The Ising ferromagnet in a field on the stacked square–octagon lattice, from its Lee–Yang zeros

The infinite stacked square–octagon lattice has sites A, B, C and D in each cell (r₁,r₂,r₃). The bonds are A–A(0,0,1), A–B, A–C, A–D(0,−1,0), B–B(0,0,1), B–C(−1,0,0), B–D, C–C(0,0,1), C–D, D–D(0,0,1) and their translates, where a bare letter means cell 0. Relative to all spins up, each bond of unlike spins has weight u = e^(−2βJ) = 3/5, and each down spin z = e^(−2βh) = 1/2. Bound p = lim (ln Z)/N per site.

Bounds, including that on the zeros' angle, are rounded outwards (lower ones down, upper ones up). Gaps come from the printed numbers.

By Lee and Yang all zeros lie at z = e^(iθ), so p is the mean of g(x) = ½ ln(1/4 + (1/2)x) over x = 2 − 2cos θ in [0, 4], and g's derivatives alternate in sign. The cluster expansion p = Σ bₖzᵏ gives cₖ = ⟨cos kθ⟩ = −k bₖ, and then ⟨x⟩ = 2 − 2c₁, ⟨x²⟩ = 6 − 8c₁ + 2c₂, and so on.

A cell has four sites of coordination 5, ten bonds, no triangles and seven four-rings. Expanding the density of down spins on Weitz's tree of self-avoiding walks gives:
b₁ = u⁵, so c₁ = −243/3125
b₂ = (5/2)u⁸ − 3u¹⁰, so c₂ ≈ −0.04770
b₃ = 10u¹¹ − 25u¹³ + (46/3)u¹⁵, so c₃ ≈ −0.03251
b₄ = (7/4)u¹² + 43u¹⁴ − (723/4)u¹⁶ + 233u¹⁸ − (389/4)u²⁰, so c₄ ≈ −0.02649
b₅ = 21u¹⁵ + 166u¹⁷ − 1204u¹⁹ + 2511u²¹ − 2189u²³ + (3476/5)u²⁵, so c₅ ≈ −0.02189
b₆ = (13/2)u¹⁶ + (323/2)u¹⁸ + (841/2)u²⁰ − (14669/2)u²² + (68719/3)u²⁴ − (63377/2)u²⁶ + (41783/2)u²⁸ − (10727/2)u³⁰, so c₆ ≈ −0.01920
The next cₖ are about −0.0171, −0.0155, −0.0142.

For k = 0, 1, …, the moments mₖ = ⟨xᵏ⟩ begin 1, 6736/3125, then about 6.52668, 21.8254, 76.5051, 275.651. The means of (4 − x)xᵏ begin 5764/3125, then about 2.09540, 4.28130, 10.7966, 30.3693. These means, and the rules and series below, use the unrounded cₖ.

A Gauss, Radau or Lobatto rule replaces the spectrum by a few weighted nodes with the same moments up to order K, fixing none, one or both ends of x's range as nodes. The others are the roots of a polynomial that is orthogonal under the weight which vanishes at those ends. The rule integrates a Hermite interpolant of g, whose remainder has one sign, so rules with a node at 0 give lower bounds and the others upper bounds.
K = 1: Lobatto gives 0.4611 g(0) + 0.53888 g(4) ≈ −0.320 + 0.218, so p ≥ −0.102.
   Gauss gives g(2.156), so p ≤ 0.142.
K = 2: Radau gives 0.2881 g(0) + 0.7119 g(3.028) ≈ −0.200 + 0.202, so p ≥ 0.002.
   Radau gives 0.6440 g(1.136) + 0.3560 g(4) ≈ −0.0647 + 0.1443, so p ≤ 0.080.
K = 3: Lobatto gives 0.2047 g(0) + 0.5241 g(2.043) + 0.2712 g(4) ≈ −0.142 + 0.063 + 0.110, so p ≥ 0.031.
   Gauss, from the roots of x² − 4.12518x + 2.36522, gives 0.4662 g(0.6882) + 0.5338 g(3.437) ≈ −0.121 + 0.181, so p ≤ 0.060.
K = 4: Radau, from the roots of x² − 5.050x + 5.166, gives 0.1562 g(0) + 0.4106 g(1.425) + 0.4332 g(3.625) ≈ −0.1083 − 0.0078 + 0.1568, so p ≥ 0.040.
   Radau, from the roots of x² − 3.1212x + 1.2246, gives 0.3611 g(0.4602) + 0.4230 g(2.661) + 0.21594 g(4) ≈ −0.1325 + 0.0968 + 0.0876, so p ≤ 0.052.

Gaps are relative to the last row's midpoint, p ≈ 0.0468.
K | p ≥ | p ≤ | gap/p
5 | 0.0443 | 0.0490 | 10%
6 | 0.0457 | 0.0478 | 4.5%
7 | 0.04637 | 0.04723 | 1.8%
8 | 0.04662 | 0.04701 | 0.83%
9 | 0.04673 | 0.04691 | 0.38%
These rules and 9 exact moments took 2 s. Up to K = 1 the lower rules don't beat the trivial p ≥ 0. The cluster expansion begins with about 0.03888 + 0.005963 + 0.001355 + 0.0004139 ≈ 0.04661. Over a range of z, until the bounds grow wide, K = 8 gives:
z | p ≥ | p ≤
1/10 | 0.008026 | 0.008027
1/4 | 0.021130 | 0.021132
1/2 | 0.04662 | 0.04701
3/4 | 0.073 | 0.087

The magnetization is M = ⟨(3/4)/(1/4 + (1/2)x)⟩. That function's derivatives have the opposite signs, so the K = 9 rules swap sides and give 0.8829 ≤ M ≤ 0.8863. The lowest node of the upper rule for p, x = 0.1284, proves that zeros come within 0.361 radians of z = 1.